Electron capture from Li²⁺ (n = 3) into Al¹²⁺ (n = 10)

An electron in ℝ³ has H = −½Δ − 13/r_A − 3/r_B in atomic units, with A and B fixed R apart. In ξ = (r_A+r_B)/R and η = (r_B−r_A)/R, the level 10lπ of AlLi¹⁵⁺ has axial angular momentum m = 1, one node in ξ and 7 nodes in η, and 11mπ has one more in η (the names are those of the united atom). How close do their energies E come for 20 ≤ R ≤ 30?

Bounds are rounded outwards (lower ones down, upper ones up). Percentages and the tables' bounds on the gap come from the printed numbers.

A's n = 10 parabolic state with n₁ = 1, n₂ = 7 has E ≈ −0.8450 − 3/R − 270/(13R²) − 1350/(13R³), and B's n = 3 state with n₂ = 0 has E ≈ −1/2 − 13/R + 39/(2R²) + 13/R³. To order 1/R these uncertified curves meet at 10/(69/200) = 29.0, and with all their terms at 23.4. Their combinations have 7 + 0 = 7 or 8 nodes in η.

With E = −2p²/R², 2r_Ar_B(H−E) is the sum of X = −∂(ξ²−1)∂ + 1/(ξ²−1) + p²(ξ²−1) − 16Rξ on ξ > 1 and Y = −∂(1−η²)∂ + 1/(1−η²) + p²(1−η²) − 10Rη on |η| < 1. Both levels use X's second eigenvalue α, with Y's eighth or ninth β. Those never coincide, so 10lπ and 11mπ can't cross. As α + β grows with p and vanishes at a level, the level is above a trial energy exactly when α + β > 0 there. On Laguerre and Legendre series, X and Y are diagonal plus a sum of squares. Dropping the squares beyond a cut gives exact floors under α and β, and zeroing the coefficients beyond it gives ceilings.
At R = 23.55 and p = 16.821, 10lπ has α ≤ −283.51 and β ≤ 283.48, so α + β ≤ −0.03, and 11mπ has α ≥ −283.52 and β ≥ 283.54, so α + β ≥ 0.02. In Y, 282.9(1−η²) − 235.5η crests at η = −0.42 with the value 331.9, 48.4 above 10lπ's β ≈ 283.5, so the electron has to tunnel from B to A.

At 23.55, cuts at N Laguerre and L Legendre terms give:
N | L | 10lπ | 11mπ | apart by at least | time
3 | 20 | [−1.27, −1.01] | [−1.24, −0.97] | overlap | 20 ms
4 | 23 | [−1.046, −1.020] | [−1.024, −1.014] | overlap | 20 ms
4 | 26 | [−1.0235, −1.0202] | [−1.0227, −1.0199] | overlap | 20 ms
5 | 29 | [−1.020587, −1.020542] | [−1.020255, −1.020210] | 0.000287 | 30 ms
6 | 29 | [−1.020552, −1.020546] | [−1.020219, −1.020214] | 0.000327 | 20 ms
6 | 32 | [−1.020548, −1.020547] | [−1.020216, −1.020214] | 0.000331 | 30 ms

From 20 to 30 the two trade places. The last column has each one's probability (uncertified) of being on B's side of the crest in Y's potential.
R | 10lπ | 11mπ | gap ≤ | on B
20 | [−1.109, −1.108] | [−1.067, −1.066] | 0.043 | >0.99, 0.01
23.5 | [−1.02148, −1.02147] | [−1.02086, −1.02085] | 0.00063 | 0.92, 0.08
23.53 | [−1.02089, −1.02088] | [−1.02050, −1.02049] | 0.00040 | 0.75, 0.25
23.55 | [−1.0205476, −1.0205475] | [−1.0202151, −1.0202150] | 0.000333 | 0.47, 0.53
23.57 | [−1.02028, −1.02027] | [−1.01987, −1.01986] | 0.00042 | 0.21, 0.79
23.6 | [−1.01993, −1.01992] | [−1.01928, −1.01927] | 0.00066 | 0.07, 0.93
30 | [−0.973, −0.972] | [−0.913, −0.912] | 0.061 | <0.01, >0.99

A table says nothing between its rows, but the product RE falls as R grows, by the virial theorem. So on a stretch [x, y] the gap is at least (y × 11mπ's floor at y − x × 10lπ's ceiling at x)/y. For instance,
on [28.3, 30], (28.3×0.982 − 30×0.913)/30 ≥ 0.0133;
on [27.1, 28.3], (27.1×0.99 − 28.3×0.937)/28.3 ≥ 0.0110;
on [26.16, 27.1], (26.16×0.997 − 27.1×0.956)/27.1 ≥ 0.00641;
on [23.5511, 23.5549], (23.5511×1.02053 − 23.5549×1.02014)/23.5549 ≥ 0.000225;
on [23.5474, 23.5511], (23.5474×1.02058 − 23.5511×1.0202)/23.5511 ≥ 0.000219;
on [23.5436, 23.5474], (23.5436×1.02065 − 23.5474×1.02026)/23.5474 ≥ 0.000225;
on [20.9, 21.61], (20.9×1.083 − 21.61×1.043)/21.61 ≥ 0.00441;
on [20, 20.9], (20×1.108 − 20.9×1.053)/20.9 ≥ 0.00728.
48 stretches prove a gap of at least 0.000200, 75 stretches (3.7 s) prove 0.000300, and 144 stretches (7.3 s) prove 0.000327. So the least gap is in [0.000327, 0.000333], which fixes it to 1.8%; its top end is 0.067% of Li²⁺'s n = 3 binding energy.

The slopes of the two series differ by 10/R² − 80.5/R³ − 351/R⁴ = 0.0107 at R = 23.6. With that, Landau–Zener theory (no bound) gives even odds of capture in one passage at the radial speed π(0.000333)²/(2 ln 2 × 0.0107) = 2.3×10⁻⁵.